Charge transfer with three strictly correlated electrons on 9 sites of a triangular lattice

A finite lattice model has three electrons, at most one per site. Along two unit vectors at 60°, the sites are A (2,0), B (1,1), C (2,1), D (3,1), E (0,2), F (1,2), G (2,2), H (3,2), J (2,3):

    A
   B C D
  E F G H
       J

The softened Coulomb pair energy 200/√(r² + 2) is rounded to w = 115, 89, 82, 67, 60 at squared distances r² = 1, 3, 4, 7, 9. For 0 ≤ x ≤ 0.5 the mean occupations are ρ = A 0.3, B 0.5 − x, C 0.3, D x, E 0.3, F 0.4, G 0.4, H 0.3, J 0.5. A plan is a mixture of configurations (lists of occupied sites) with these means, and V(x) is the least mean repulsion of any plan.

The pair energies are
    B   C   D   E   F   G   H   J
A 115 115  89  82  89  82  67  60
B     115  82 115 115  89  67  67
C         115  89 115 115  89  82
D              67  89 115 115  89
E                 115  82  60  67
F                     115  82  89
G                         115 115
H                             115

Lower bounds. For a potential u on the sites, let c be the least of repulsion minus summed u over the 84 configurations. Averaging over a plan gives V(x) ≥ c + Σ u_i ρ_i(x), a line of slope u_D − u_B. Each u below is optimal at the stated x, and a configuration that attains c is in brackets.
1. At x = 0, u = (1, 27, 41, 15, 1, 41, 48, 0, 0) has c = 246 − 50 = 196 (AEG) and Σuρ = 62 − 12x, so V ≥ 258 − 12x.
2. At x = 0.5, u = (19, 19, 67, 48, 0, 48, 67, 22, 22) has c = 257 − 108 = 149 (ACJ) and Σuρ = 98.9 + 29x, so V ≥ 247.9 + 29x.
3. Lines 1 and 2 cross at x ≈ 0.25, where u = (8, 22, 56, 34, 0, 48, 67, 19, 19) has c = 286 − 123 = 163 (AFG) and Σuρ = 91.4 + 12x, so V ≥ 254.4 + 12x.
4. Lines 1 and 3 cross at x = 0.15, where u = (0, 26, 48, 26, 4, 52, 59, 11, 11) has c = 286 − 111 = 175 (AFG) and Σuρ = 81.8, so V ≥ 256.8.
5. Lines 2 and 3 cross at x ≈ 0.38, where u = (5, 19, 53, 34, 0, 48, 67, 22, 22) has c = 238 − 75 = 163 (AFH) and Σuρ = 90.5 + 15x, so V ≥ 253.5 + 15x.

Upper bounds. At both ends, and wherever the highest line changes, a plan attains it:
x = 0: 0.2 BFH + 0.2 CEJ + 0.1 AEG + 0.1 AFG + 0.1 AFJ + 0.1 BCJ + 0.1 BGH + 0.1 BGJ costs 0.2·264 + 0.2·238 + 0.1·246 + 0.1·286 + 0.1·238 + 0.1·264 + 0.1·271 + 0.1·271 = 258.
Lines 1 and 4, x = 1.2/12 = 0.1: 0.3 CEJ + 0.2 AFJ + 0.2 BGH + 0.1 AFG + 0.1 BDG + 0.1 BFH costs 0.3·238 + 0.2·238 + 0.2·271 + 0.1·286 + 0.1·286 + 0.1·264 = 256.8.
Lines 4 and 3, x = 2.4/12 = 0.2: 0.3 AFJ + 0.2 BGH + 0.2 CEJ + 0.1 BDG + 0.1 CFH + 0.1 DEG costs 0.3·238 + 0.2·271 + 0.2·238 + 0.1·286 + 0.1·286 + 0.1·264 = 256.8.
Lines 3 and 5, x = 0.9/3 = 0.3: 0.2 AFJ + 0.2 CFH + 0.2 DEG + 0.1 AGJ + 0.1 BDJ + 0.1 BGH + 0.1 CEJ costs 0.2·238 + 0.2·286 + 0.2·264 + 0.1·257 + 0.1·238 + 0.1·271 + 0.1·238 = 258.
Lines 5 and 2, x = 5.6/14 = 0.4: 0.2 AGJ + 0.2 CFH + 0.2 DEG + 0.1 AFJ + 0.1 BDJ + 0.1 CEH + 0.1 DFJ costs 0.2·257 + 0.2·286 + 0.2·264 + 0.1·238 + 0.1·238 + 0.1·238 + 0.1·267 = 259.5.
x = 0.5: 0.2 AGJ + 0.2 CFH + 0.2 DEG + 0.2 DFJ + 0.1 ADJ + 0.1 CEH costs 0.2·257 + 0.2·286 + 0.2·264 + 0.2·267 + 0.1·238 + 0.1·238 = 262.4.
Mixing neighbouring plans attains it in between, so V is exact throughout. Its greatest sag below its end-to-end chord is 2.96, and relative to that the largest gap was 78% with 2 lines, 20% with 3 and 8.3% with 4.

At a kink two potentials are optimal, so their difference stops a combination of counts n from fluctuating:
x | slope | in every optimal plan
0.1 | −12 → 0 | 3n(AB) + 2n(E) + n(C) = 3, and also n(ABC) = 1
0.2 | 0 → 12 | n(BEF) = 1
0.3 | 12 → 15 | n(HJ) − n(ABC) = 0
0.4 | 15 → 29 | n(ACD) = 1
For any bias b between 15 and 29, V(x) − bx is least at x = 0.4.